Frustrating spins 1 on a 9-site fragment of the triangular lattice

All 9 sites have spin s = 1. H = Σ J Sᵢ·Sⱼ over 12 bonds:
J = 2 on 5–6
J = 1 on 1–2, 1–4, 2–5, 3–6, 4–5, 4–7, 5–8, 6–9, 7–8
J = x on 2–4, 4–8
As x rises from 0, bound the first point x* at which the ground state's total spin changes.

Bounds are rounded outwards (lower ones down, upper ones up), and the intercepts and slopes of the states' lines are rounded up. Percentages come from the printed bounds.

Write H = A + xB. For x ≤ 0, Lieb–Mattis applies to the sublattices {1,3,5,7,9} and {2,4,6,8}, of spins 5×1 = 5 and 4×1 = 4, so S = 1. Let E be the lowest energy with S = 1, and F that of the other 9 sectors. Certified diagonalization (0.6 s) gives, at x = 0:
S | multiplets | energy ≥ | slope ⟨B⟩ ≤
0 | 232 | −13.431 | 1.897
1 | 603 | −14.342 | 1.898
2 | 750 | −13.691 | 1.885
3 | 672 | −12.479 | 1.857
4 | 468 | −10.660 | 1.809
The 5 sectors left out have energy ≥ −8.250.

Split B into solvable pieces, with S(…) summing spins:
  S₄·S(2,8) ≥ −1×(2 + 1) = −3
So B ≥ −3. By Weyl, F ≥ −13.691 − 3x while E's state at x = 0 gives E ≤ −14.341 + 1.898x, so x* ≥ 0.65/4.898 ≥ 0.132.

E and F are concave, so they lie above their chords and below their states' lines ⟨A⟩ + x⟨B⟩. The spin holds while one of E's lines is under F's chords, and has changed once one of F's lines is under E's chords. A coarse scan first finds the spin changed at x = 1.5, so start there.
x = 1.5: E ≥ −12.422 with line −10.322 − 1.399x, and F ≥ −12.77 (S = 2) with line −10.976 − 1.195x.
  −14.341 + 1.898x minus F's chord is −0.65 at 0 and 1.276 at 1.5, so x* ≥ 1.5×0.65/1.926 ≥ 0.50.
  −10.976 − 1.195x minus E's chord is 3.366 at 0 and −0.3465 at 1.5, so x* ≤ 1.5×3.366/3.7125 ≤ 1.36.
x = 1: E ≥ −12.515 with line −14.135 + 1.622x, and F ≥ −12.285 (S = 2) with line −11.722 − 0.562x.
  [0, 1] is safe: at worst, at 1, −12.513 < −12.285.
  −14.135 + 1.622x minus F's chord is −0.228 at 1 and 1.068 at 1.5, so x* ≥ 1 + 0.5×0.228/1.296 ≥ 1.08.
  −10.976 − 1.195x minus E's chord is 0.344 at 1 and −0.3465 at 1.5, so x* ≤ 1 + 0.5×0.344/0.6905 ≤ 1.25.
x = 1.2: E ≥ −12.251 with line −13.153 + 0.753x, and F ≥ −12.447 (S = 2) with line −11.293 − 0.961x.
  −14.135 + 1.622x minus F's chord is −0.228 at 1 and 0.2584 at 1.2, so x* ≥ 1 + 0.2×0.228/0.4864 ≥ 1.093.
  −11.293 − 0.961x minus E's chord is 0.261 at 1 and −0.1952 at 1.2, so x* ≤ 1 + 0.2×0.261/0.4562 ≤ 1.115.
x = 1.1: E ≥ −12.3622 with line −13.8828 + 1.3825x, and F ≥ −12.3563 (S = 2) with line −11.4368 − 0.8358x.
  [1, 1.1] is safe: at worst, at 1.1, −12.362 < −12.357.
  −13.8828 + 1.3825x minus F's chord is −0.00575 at 1.1 and 0.2232 at 1.2, so x* ≥ 1.1 + 0.1×0.00575/0.22895 ≥ 1.1025.
  −11.4368 − 0.8358x minus E's chord is 0.00602 at 1.1 and −0.18876 at 1.2, so x* ≤ 1.1 + 0.1×0.00602/0.19478 ≤ 1.1031.

So 1.1025 ≤ x* ≤ 1.1031. The width is 0.054% of the lower end, and Weyl's bound reached 12% of that end. To first order in x, S = 4 would cross at (−10.66 + 14.342)/(1.898 − 1.809) ≈ 41.4. Classical spins start to cant near 0.833. Further diagonalization finds a ground state with S = 2 at x = 1.11 and 1.5; S = 3 at x = 2, 3, 5 and 10.